A sum of squares for a multi-spin Ising model in a transverse field on a graph of five sites and six bonds

Each site has a spin ½ with Pauli matrices X, Y, Z, and a string is a product of these. Enclose the lowest eigenvalue E₀ of
  (a) H = 3Z₁Z₂Z₃ + 3Z₂Z₃Z₄ − 2X₁ − 2X₂ − 2X₃ − 2X₄ − 2X₅
  (b) H = −Z₁Z₂Z₃ − Z₂Z₃Z₄ − X₁ − X₂ − X₃ − X₄ − X₅

Bounds are rounded outwards (lower ones down, upper ones up). Unless stated otherwise, percentages come from the rounded numbers as printed.

(a) Giving each term its own lowest eigenvalue, E₀ ≥ −16. The aim is to write the energy as a constant plus squares A†A, whose means cannot be negative. H is unchanged by the site permutation (2 3). Average the ground state over the group that this generates, and write ≃ between operators that then have equal means. Then H ≃ 3Z₁Z₂Z₃ + 3Z₂Z₃Z₄ − 2X₁ − 4X₂ − 2X₄ − 2X₅. In A†A, two strings with real coefficients leave a cross term only if they commute, and a relative factor i reverses that. Take
  A₁ = 5 − 6X₁ + 3iY₁Z₂Z₃ − Z₁Z₄
    A₁†A₁ = 71 − 60X₁ − 10Z₁Z₄ + 36Z₁Z₂Z₃ − 6X₁Z₂Z₃Z₄
  A₂ = 5 + 2Z₂Z₃Z₄ − 4X₄ − Z₁Z₄
    A₂² = 46 + 20Z₂Z₃Z₄ − 40X₄ − 10Z₁Z₄ − 4Z₁Z₂Z₃
  A₃ = 4 + 10Z₂Z₃Z₄ + iY₁Z₂Z₃ − 8iZ₂Y₃Z₄ + 4Z₁Z₄
    A₃†A₃ = 197 + 80Z₂Z₃Z₄ + 32Z₁Z₄ − 160X₃ + 80Z₁Z₂Z₃ + 8X₁Z₂Z₃Z₄ ≃ 197 + 80Z₂Z₃Z₄ + 32Z₁Z₄ − 160X₂ + 80Z₁Z₂Z₃ + 8X₁Z₂Z₃Z₄
Let W = 4A₁†A₁ + 6A₂² + 3A₃†A₃, and compare it with the energy term by term:
operator | coefficient in W | in 120H
Z₁Z₂Z₃ | 4·36 + 6·(−4) + 3·80 = 360 | 360
Z₂Z₃Z₄ | 6·20 + 3·80 = 360 | 360
X₁ | 4·(−60) = −240 | −240
X₂ | 3·(−160) = −480 | −480
X₄ | 6·(−40) = −240 | −240
X₅ | 0 | −240
Z₁Z₄ | 4·(−10) + 6·(−10) + 3·32 = −4 | 0
X₁Z₂Z₃Z₄ | 4·(−6) + 3·8 = 0 | 0
1 | 4·71 + 6·46 + 3·197 = 1151 | 0
So 120H ≃ W − 1151 − 240X₅ + 4Z₁Z₄. As ⟨W⟩ ≥ 0 and no string's mean exceeds 1 in size, E₀ ≥ (−1151 − 240 − 4)/120 = −93/8 = −11.625.

For an upper bound, start from the state with X₁ = X₂ = X₃ = X₄ = X₅ = 1. With c = cos θ and s = sin θ, U = exp(iθG/2) has U†PU = cP + i·sPG if P anticommutes with G. Apply U in turn for
  G = Y₂Z₃Z₄, c₁ = 15/17, s₁ = −8/17
  G = Y₁Z₂Z₃, c₂ = 15/17, s₂ = −8/17
Only products of the fixed strings have nonzero means in the starting state, so ⟨Z₁Z₂Z₃⟩ = s₂ = −8/17, ⟨Z₂Z₃Z₄⟩ = s₁ = −8/17, ⟨X₁⟩ = c₂ = 15/17, ⟨X₂⟩ = ⟨X₃⟩ = c₁c₂ = 225/289, ⟨X₄⟩ = c₁ = 15/17, ⟨X₅⟩ = 1. This gives ⟨H⟩ = 3·(−8/17) + 3·(−8/17) − 2·(15/17) − 2·(225/289) − 2·(225/289) − 2·(15/17) − 2 = −3314/289 ≤ −11.4671.

Hence −11.625 ≤ E₀ ≤ −11.4671, a gap of 1.4% of the trial energy's depth below the spectrum's mean (at 0). Numerically (uncertified) E₀ ≈ −11.5440, so the lower bound has 51% of the slack. Of the unrounded lower bound's slack in the ground state, in shares rounded to add up, the squares in turn hold 12%, 12%, 19%, and the leftover terms 57%.

(b) Term by term, E₀ ≥ −7. Average as before. Then H ≃ −Z₁Z₂Z₃ − Z₂Z₃Z₄ − X₁ − 2X₂ − X₄ − X₅. Take
  A₁ = 3 − Z₂Z₃Z₄ − 3X₄
    A₁² = 19 − 6Z₂Z₃Z₄ − 18X₄
  A₂ = 9 − 10X₁ − 3iY₁Z₂Z₃ − 2Z₁Z₄
    A₂†A₂ = 194 − 180X₁ − 36Z₁Z₄ − 60Z₁Z₂Z₃ + 12X₁Z₂Z₃Z₄
  A₃ = 3 − 10Z₂Z₃Z₄ − iY₁Z₂Z₃ + 9iZ₂Y₃Z₄ + 3Z₁Z₄
    A₃†A₃ = 200 − 60Z₂Z₃Z₄ + 18Z₁Z₄ − 180X₃ − 60Z₁Z₂Z₃ − 6X₁Z₂Z₃Z₄ ≃ 200 − 60Z₂Z₃Z₄ + 18Z₁Z₄ − 180X₂ − 60Z₁Z₂Z₃ − 6X₁Z₂Z₃Z₄
Let W = 10A₁² + A₂†A₂ + 2A₃†A₃:
operator | in W | in 180H
Z₁Z₂Z₃ | −60 + 2·(−60) = −180 | −180
Z₂Z₃Z₄ | 10·(−6) + 2·(−60) = −180 | −180
X₁ | −180 | −180
X₂ | 2·(−180) = −360 | −360
X₄ | 10·(−18) = −180 | −180
X₅ | 0 | −180
Z₁Z₄ | −36 + 2·18 = 0 | 0
X₁Z₂Z₃Z₄ | 12 + 2·(−6) = 0 | 0
1 | 10·19 + 194 + 2·200 = 784 | 0
So 180H ≃ W − 784 − 180X₅. Thus E₀ ≥ (−784 − 180)/180 = −241/45 ≥ −5.3556.

For an upper bound, start from the state with X₁ = X₂ = X₃ = X₄ = X₅ = 1. Apply U in turn for
  G = Y₂Z₃Z₄, c₁ = 24/25, s₁ = 7/25
  G = Y₁Z₂Z₃, c₂ = 24/25, s₂ = 7/25
Then ⟨Z₁Z₂Z₃⟩ = s₂ = 7/25, ⟨Z₂Z₃Z₄⟩ = s₁ = 7/25, ⟨X₁⟩ = c₂ = 24/25, ⟨X₂⟩ = ⟨X₃⟩ = c₁c₂ = 576/625, ⟨X₄⟩ = c₁ = 24/25, ⟨X₅⟩ = 1. This gives ⟨H⟩ = −7/25 − 7/25 − 24/25 − 576/625 − 576/625 − 24/25 − 1 = −5.3232.

Hence −5.3556 ≤ E₀ ≤ −5.3232, a gap of 0.61% of the trial energy's depth below the spectrum's mean (at 0). Numerically E₀ ≈ −5.3402, so the upper bound has 52% of the slack. The squares hold 43%, 52%, 5%, and the leftover terms 0%.